A Coulomb centre in an anisotropic trap

(a) A particle in three dimensions has H = p₁² + p₂² + (1/4)p₃² − 4/r + y²/4 + 4z², with ħ = 1 and momenta p₁, p₂, p₃ along x, y, z. Enclose its lowest energy E₀.
(b) As in (a), with H = p₁² + p₂² + (4/9)p₃² − 4/r + y²/4 + 4z².
(c) As in (a), with H = p₁² + p₂² + 4p₃² − 4/r + y²/4 + 4z².

Bounds are rounded outwards (lower ones down, upper ones up). Gaps and percentages come from the rounded numbers as printed.

(a) Split the coefficient of pᵢ² as sᵢ² + tᵢ². Expanding Σ‖(sᵢ∂ᵢ + κxᵢ/r)ψ‖² ≥ 0 gives Σsᵢ²pᵢ² ≥ (κ/r)Σsᵢ(1 − xᵢ²/r²) − κ², and the last sum is at least that of the two smallest sᵢ, so κ can be set to cancel the Coulomb term. The rest of each kinetic term goes to the trap, as t²p² + w²x² ≥ tw.

All of the kinetic energy: s = (1, 1, 1/2) needs κ = 4/(1/2 + 1) = 8/3, so E₀ ≥ −64/9 > −7.12.

A share for each axis: s = (1, 1, 12/25) leaves t = (0, 0, 7/50), and needs κ = 4/(12/25 + 1) = 100/37, so E₀ ≥ −10000/1369 + 7/25 > −7.03.

A radial state sees the averages over the axes, (3/4)(−∇² + V) with V = 17r²/9 − 16/(3r); call the bracket's lowest level ε. The state ψ = e^(−ar) has ⟨rⁿ⁺¹⟩/⟨rⁿ⟩ = (n + 3)/(2a), and kinetic energy a². So ⟨−∇² + V⟩ = a² + 17/(3a²) − 16a/3, which has a minimum near a = 2.90, and a = 3 gives ε ≤ 9 + 17/27 − 16 = −172/27 < −6.37. Hence, from the unrounded value, E₀ ≤ (3/4)ε ≤ −43/9 < −4.77.

So −7.03 ≤ E₀ ≤ −4.77, a gap of 35% of the kinetic energy (6.39). Numerically (uncertified) E₀ ≈ −5.765. On the same scale the lower bounds −7.12 and −7.03 miss it by 21% and 20%, and the upper by 16%.

(b) All of the kinetic energy: s = (1, 1, 2/3) needs κ = 4/(2/3 + 1) = 12/5, so E₀ ≥ −144/25 = −5.76.

One share for all axes: s = (24/25, 24/25, 16/25) leaves t = (7/25, 7/25, 14/75), and needs κ = 4/(16/25 + 24/25) = 5/2, so E₀ ≥ −25/4 + 7/50 + 28/75 = −1721/300 > −5.74.

A share for each axis: s = (1, 1, 16/25) leaves t = (0, 0, 14/75), and needs κ = 4/(16/25 + 1) = 100/41, so E₀ ≥ −10000/1681 + 28/75 > −5.58.

A radial state sees the averages over the axes, (22/27)(−∇² + V) with V = 153r²/88 − 54/(11r); call the bracket's lowest level ε. The state ψ = e^(−ar) has ⟨rⁿ⁺¹⟩/⟨rⁿ⟩ = (n + 3)/(2a), and kinetic energy a². So ⟨−∇² + V⟩ = a² + 459/(88a²) − 54a/11, which has a minimum near a = 2.72, and a = 8/3 gives ε ≤ 64/9 + 4131/5632 − 144/11 = −24175/4608 < −5.24. Hence, from the unrounded value, E₀ ≤ (22/27)ε ≤ −265925/62208 < −4.27.

So −5.58 ≤ E₀ ≤ −4.27, a gap of 23% of the kinetic energy (5.76). Numerically (uncertified) E₀ ≈ −4.763. On the same scale the lower bounds −5.76, −5.74 and −5.58 miss it by 17%, 17% and 14%, and the upper by 8.6%.

(c) All of the kinetic energy: s = (1, 1, 2) needs κ = 4/(1 + 1) = 2, so E₀ ≥ −4.

One share for all axes: s = (12/13, 12/13, 24/13) leaves t = (5/13, 5/13, 10/13), and needs κ = 4/(12/13 + 12/13) = 13/6, so E₀ ≥ −169/36 + 5/26 + 20/13 = −1387/468 > −2.97.

A share for each axis: s = (1, 1, 6/5) leaves t = (0, 0, 8/5), and needs κ = 4/(1 + 1) = 2, so E₀ ≥ −4 + 16/5 = −4/5 = −0.8.

A radial state sees the averages over the axes, 2(−∇² + V) with V = 17r²/24 − 2/r; call the bracket's lowest level ε. Take ψ = (1 + 9r/4)φ with φ = e^(−9r/4), so that ψ′/φ = −81r/16. Averaging over the normalized φ², ⟨rⁿ⁺¹⟩/⟨rⁿ⟩ = 2(n + 3)/9, so ⟨1/r⟩ = 9/4, ⟨r⟩ = 2/3, ⟨r²⟩ = 16/27, ⟨r³⟩ = 160/243 and ⟨r⁴⟩ = 640/729. Then
  norm = ⟨81r²/16 + 9r/2 + 1⟩ = 3 + 3 + 1 = 7
  kinetic = ⟨6561r²/256⟩ = 243/16
  potential = ⟨459r⁴/128 + 51r³/16 + 17r²/24 − 81r/8 − 9 − 2/r⟩ = 85/27 + 170/81 + 34/81 − 27/4 − 9 − 9/2 = −175/12
and ε ≤ (243/16 − 175/12)/7 = 29/336 < 0.09. Hence, from the unrounded value, E₀ ≤ 2ε ≤ 29/168 < 0.18.

So −0.80 ≤ E₀ ≤ 0.18, a gap of 20% of the kinetic energy (4.83). Numerically (uncertified) E₀ ≈ −0.043. On the same scale the lower bounds −4.00, −2.97 and −0.80 miss it by 82%, 61% and 16%, and the upper by 4.6%.